Electrons at fillings 1/7, 3/10 and 3/7 of the n = 2 Landau level, with softened Coulomb repulsion

Spin-polarized electrons on the infinite plane are confined to the n = 2 Landau level, with ν particles per flux quantum. Lengths are in magnetic lengths ℓ, and energies in e²/ℓ. The Coulomb law is softened over a length 1.5. The pair potential is v(r) = 1/√(r² + 2.25), with transform v̂(k) = 2π exp(−1.5k)/k. The level's form factor is F = 1 − x + (1/8)x², with x = k². We bound ε, the least interaction energy per particle less the uniform mean field, in this projected model.

Bounds are rounded outwards: lower ones and their terms down, and upper ones (the trial states' energies) up. Gaps and percentages come from the printed numbers.

The guiding centres Rⱼ have a structure factor s = ⟨|Σⱼ exp(ik·Rⱼ)|²⟩/N ≥ 0, averaged over angles and without the mean density's peak. Write x = k² and [f] = ∫s f exp(−x/2) dx. A particle has on average aₘ = 2ν − 2(−1)ᵐ + [Lₘ] ≥ 0 partners of relative angular momentum m, with Laguerre's Lₘ(x). The statistics make aₘ = 0 for even m. With U = (1 − x + (1/8)x²)² v̂/(4π), ε = ε₀ + [U]/2, where ε₀ = −½∫U exp(−x/2) dx = −0.17421, rounded down. Since s ≥ 0, any W ≤ U has [W] ≤ [U]. A certificate is a W whose moment the constraints bound from below. Interval arithmetic proves each inequality for all x > 0.

Those are the pair constraints. For three-fermion operators O, ⟨O†O + OO†⟩ ≥ 0 gives matrix conditions on the same unknowns. T2 is for a pair with odd m and a hole with angular momentum j about it, up to some m + j. Its diagonal is aₘ/4 + [ψ] ≥ 1, where ψ = 2(i!/(i + l)!) xˡ Lᵢ⁽ˡ⁾(x)² exp(−x/2), i = min(m, j) and l = |m − j|. T1 is for three particles, up to some total angular momentum, and starts with 3a₁ + a₃ ≥ 16 − 16/(3ν).

ν = 1/7.
W = 0.01437L₀ + 0.00733L₁ + 0.00677L₂ + 0.00655L₃ + 0.00541L₄ + 0.00364L₅ + 0.00177L₆ + 0.00068L₇ = 0.04652 − 0.09574x + 0.13611x²/2 − 0.12379x³/6 + 0.07396x⁴/24 − 0.02854x⁵/120 + 0.00653x⁶/720 − 0.00068x⁷/5040 ≤ U

x | 0.5 | 1.1 | 2 | 4.2 | 7 | 9.8 | 15
U | 0.06909 | 0.00026 | 0.01060 | 0.01117 | 0.00006 | 0.01499 | 0.07725
W | 0.01327 | 0.00024 | 0.00447 | 0.01111 | −0.00791 | 0.01479 | −0.05021

So [W] = 0.02024 − 0.09304ν + 0.00733a₁ + 0.00655a₃ + 0.00364a₅ + 0.00068a₇, and ε ≥ −0.17421 + 0.00347 = −0.17074.

ν = 3/10. Use T2 for m = 3 and j = 2, with ψ = (2/3)x(3 − 3x + (1/2)x²)² exp(−x/2). The optimum with pair constraints alone violates it, with a₃/4 + [ψ] = 0.790.
W = 0.00334L₀ + 0.00025L₂ + 0.0025825L₃ + 0.00201L₄ + 0.00078L₅ + 0.00017L₆ + 0.00002L₇ + 0.00317ψ = 0.0091525 − 0.0213475x + 0.0308275x²/2 − 0.0225225x³/6 + 0.00916x⁴/24 − 0.00222x⁵/120 + 0.00031x⁶/720 − 0.00002x⁷/5040 + 0.00317ψ ≤ U

x | 0.5 | 1.2 | 2 | 4.7 | 9.1 | 15
U | 0.06909 | 0.00004 | 0.01060 | 0.00787 | 0.00910 | 0.07725
W | 0.00406 | 0.00001 | 0.00518 | 0.00784 | 0.00886 | 0.07499

So [W] = 0.007945 − 0.018305ν + 0.00179a₃ + 0.00078a₅ + 0.00002a₇ + 0.00317(a₃/4 + [ψ] − 1), and ε ≥ −0.17421 + 0.00122 = −0.17299.

ν = 3/7. Use T2 for m = 1 and j = 1, with ψ = 2(1 − x)² exp(−x/2). The optimum with pair constraints alone violates it, with a₁/4 + [ψ] = 0.751.
W = 0.00019L₀ + 0.00106L₁ − 0.00021L₂ + 0.0004L₄ + 0.00024L₅ + 0.00424ψ = 0.00168 − 0.00344x + 0.00459x²/2 − 0.004x³/6 + 0.0016x⁴/24 − 0.00024x⁵/120 + 0.00424ψ ≤ U

x | 0.5 | 1.2 | 2 | 4 | 5.7 | 10 | 14.8
U | 0.06909 | 0.00004 | 0.01060 | 0.01245 | 0.00238 | 0.01687 | 0.07473
W | 0.00211 | 0.00002 | 0.00277 | 0.00732 | 0.00235 | 0.00141 | 0.07166

So [W] = 0.0024 − 0.00336ν + 0.00024a₅ + 0.00424(a₁/4 + [ψ] − 1), and ε ≥ −0.17421 + 0.00048 = −0.17373.

Upper bounds come from Hartree–Fock states. Uniform occupation gives νε₀, and each density wave adds its direct energy less its exchange.

State | ν = 1/7 | ν = 3/10 | ν = 3/7
uniform occupation | −0.0248 | −0.0522 | −0.0746
stripes | −0.1408 (period 7) | −0.1564 (period 6.3) | −0.1616 (period 6.2)
triangular Wigner crystal | −0.1615 | −0.1601 | −0.1612
triangular crystal of 2-particle bubbles | −0.1394 | −0.1640 | −0.1635
triangular crystal of 3-particle bubbles | −0.0985 | −0.1578 | −0.1648
triangular crystal of 4-particle bubbles | – | −0.1431 | −0.1616

Optimized lower bounds follow, first from the pair constraints up to a given m, and last with one group of them left out.

Constraints | ν = 1/7 | ν = 3/10 | ν = 3/7 | Time
s ≥ 0 alone | −0.1743 | −0.1743 | −0.1743 | –
m ≤ 1 | −0.1743 | −0.1743 | −0.1743 | 0.07 s
m ≤ 3 | −0.1743 | −0.1743 | −0.1743 | 0.08 s
m ≤ 5 | −0.1726 | −0.1737 | −0.1741 | 0.04 s
m ≤ 7 | −0.1707 | −0.1733 | −0.1741 | 0.1 s
m ≤ 11 | −0.1695 | −0.1733 | −0.1740 | 0.1 s
m ≤ 15 | −0.1695 | −0.1733 | −0.1740 | 0.1 s
m ≤ 19 | −0.1694 | −0.1733 | −0.1740 | 0.2 s
pairs and T1 to 15 | −0.1694 | −0.1733 | −0.1734 | 0.3 s
pairs and T2 to 4 | −0.1694 | −0.1732 | −0.1736 | 0.2 s
pairs and T2 to 10 | −0.1694 | −0.1725 | −0.1729 | 0.4 s
pairs and T1 to 15 and T2 to 16 | −0.1693 | −0.1722 | −0.1726 | 1.3 s
m ≤ 19 without the statistics' zeros | −0.1695 | −0.1733 | −0.1740 | –
m ≤ 19 without aₘ ≥ 0 | −0.1740 | −0.1740 | −0.1741 | –

With gaps relative to the best trial state's gain over uniform occupation:
At ν = 1/7, −0.1693 ≤ ε ≤ −0.1615 (5.7%); T1 and T2 close 1.3% of the gap that pairs leave.
At ν = 3/10, −0.1722 ≤ ε ≤ −0.1640 (7.3%); T1 and T2 close 12% of the gap that pairs leave.
At ν = 3/7, −0.1726 ≤ ε ≤ −0.1648 (8.6%); T1 and T2 close 15% of the gap that pairs leave.

The first amplitudes at the relaxations' optima are uncertified, and 0 means under 0.0005.

m | 1 | 3 | 5 | 7
pseudopotential Vₘ | 0.290 | 0.249 | 0.215 | 0.187
ν = 1/7: aₘ with pair constraints | 0 | 0 | 0 | 0
with T1 and T2 | 0 | 0 | 0 | 0
in the best trial state | 0 | 0.01 | 0.10 | 0.39
ν = 3/10: aₘ with pair constraints | 1.10 | 0 | 0 | 0.14
with T1 and T2 | 0.99 | 0 | 0.37 | 1.52
in the best trial state | 1.02 | 0.20 | 0.74 | 1.33
ν = 3/7: aₘ with pair constraints | 1.92 | 0.13 | 0 | 4.95
with T1 and T2 | 1.57 | 0.65 | 1.16 | 1.89
in the best trial state | 1.57 | 1.04 | 1.22 | 1.71